Sharing out the kinetic energy in H₆⁵⁺ as a piece of the body-centred cubic lattice

Nuclei 1–6, each of charge 1, are fixed at (0,2,2), (1,1,1), (1,1,3), (2,0,2), (2,2,0) and (2,2,4), in units of 1.2/√3. An electron in ℝ³, at distances r₁, …, r₆ from them, has H = −½Δ − 1/r₁ − … − 1/r₆ in atomic units. How well do fragments of fewer than 6 nuclei bound its ground energy E from below?

Bounds are rounded outwards (lower ones down, upper ones up). Gaps, and the percentages of them closed, come from the printed bounds.

The point group C₂v makes the sites within {1,4}, {2,3} and {5,6} equivalent. The distances are
site | to 1 | to 2 | to 3 | to 4 | to 5 | to 6
1 | 0 | 1.2 | 1.2 | 1.96 | 1.96 | 1.96
2 | 1.2 | 0 | 1.39 | 1.2 | 1.2 | 2.30
5 | 1.96 | 1.2 | 2.30 | 1.96 | 0 | 2.77

If H is an average of Hamiltonians with charges on fewer sites, E is at least the average of their ground energies, since H's ground state is a trial state for each of these fragments. If each fragment's weight is shared among its images under C₂v, it's enough to match the total charges 2 on {1,4}, 2 on {2,3} and 2 on {5,6}. Single atoms do best with charge 6 each and the weights 1/3, 1/3 and 1/3, which gives E ≥ −18. For more sites, a search with linear programs picks weights, and charges in steps of 0.5. Beyond pairs it skips some sets of sites, favouring the most spread out. Pairs are certified in spheroidal coordinates, larger fragments by Birman–Schwinger.

With nearest-neighbour pairs:
−½Δ − 4/r₁ − 2/r₂ (sites 1.2 apart) ≥ −9.691, weight 1/2
−½Δ − 2/r₂ − 4/r₅ (sites 1.2 apart) ≥ −9.691, weight 1/2
The charges add up: (1/2)(4) = 2 on {1,4}; (1/2)(2) + (1/2)(2) = 2 on {2,3}; (1/2)(4) = 2 on {5,6}. So E ≥ −(1/2)(9.691) − (1/2)(9.691) ≥ −9.691.

With all pairs:
−½Δ − 3/r₁ − 3/r₄ (sites 1.96 apart) ≥ −6.149, weight 1/3
−½Δ − 3/r₂ − 3/r₆ (sites 2.30 apart) ≥ −5.861, weight 2/3
The charges add up: (1/3)(6) = 2 on {1,4}; (2/3)(3) = 2 on {2,3}; (2/3)(3) = 2 on {5,6}. So E ≥ −(1/3)(6.149) − (2/3)(5.861) ≥ −5.957.

With triples:
−½Δ − 2/r₁ − 2/r₄ − 2/r₅ (sites 1.96, 1.96, 1.96 apart) ≥ −4.451, weight 1/2
−½Δ − 1.5/r₂ − 2/r₃ − 2/r₅ (sites 1.39, 1.2, 2.30 apart) ≥ −4.557, weight 1/4
−½Δ − 2/r₂ − 2.5/r₃ − 2/r₅ ≥ −5.860, weight 1/4
The charges add up: (1/2)(4) = 2 on {1,4}; (1/4)(3.5) + (1/4)(4.5) = 2 on {2,3}; (1/2)(2) + (1/4)(2) + (1/4)(2) = 2 on {5,6}. So E ≥ −(1/2)(4.451) − (1/4)(4.557) − (1/4)(5.860) ≥ −4.830.

With quadruples:
−½Δ − 1/r₁ − 1/r₂ − 1/r₃ − 1/r₄ (sites 1.2, 1.2, 1.96, 1.39, 1.2, 1.2 apart) ≥ −3.067, weight 1/7
−½Δ − 1.5/r₁ − 1.5/r₂ − 1.5/r₄ − 2/r₆ (sites 1.2, 1.96, 1.96, 1.2, 2.30, 1.96 apart) ≥ −4.834, weight 4/7
−½Δ − 1.5/r₂ − 1.5/r₃ − 1.5/r₅ − 1.5/r₆ (sites 1.39, 1.2, 2.30, 2.30, 1.2, 2.77 apart) ≥ −4.396, weight 2/7
The charges add up: (1/7)(2) + (4/7)(3) = 2 on {1,4}; (1/7)(2) + (4/7)(1.5) + (2/7)(3) = 2 on {2,3}; (4/7)(2) + (2/7)(3) = 2 on {5,6}. So E ≥ −(1/7)(3.067) − (4/7)(4.834) − (2/7)(4.396) ≥ −4.457.

All 6 nuclei together, with 12 Sturmian shells each, give −4.2734 ≤ E ≤ −4.2696 in 1.0 s. Gaps are measured from −4.2696.
fragments | site sets tried | lower | gap/(−E) | previous gap closed | added time
atoms | 3 | −18 | 322% | – | –
nearest-neighbour pairs | 2 | −9.691 | 127% | 61% | 0.2 s
all pairs | 7 | −5.957 | 40% | 69% | 0.3 s
triples | 7 | −4.830 | 13% | 67% | 5.9 s
quadruples | 7 | −4.457 | 4.4% | 67% | 9.2 s

By weight, the chosen pairs are 2.19 apart, against 1.72 over all 15 pairs. Searching again without one pair and its equivalents takes −5.957 to −6.447 for {1,4} and −6.265 for {2,6}. The pair bound lets each fragment choose its own state, with these uncertified moments:
state | ⟨−½Δ⟩ | ⟨1/r⟩ at 1,4 | ⟨1/r⟩ at 2,3 | ⟨1/r⟩ at 5,6
{1,4}, charges 3, 3 | 4.11 | 1.71 | – | –
{2,6}, charges 3, 3 | 4.26 | – | 1.69 | 1.69
all 6 | 1.1 | 0.934 | 1.14 | 0.632
On average they pay 4.21 of kinetic energy for 10.2 of attraction, where the real state pays 1.1 for 5.4.

The nuclei repel by at least 9.504, so the −9.691 from nearest-neighbour pairs, unlike the atoms' bound, puts this geometry above −0.5, the energy of hydrogen and 5 distant bare nuclei.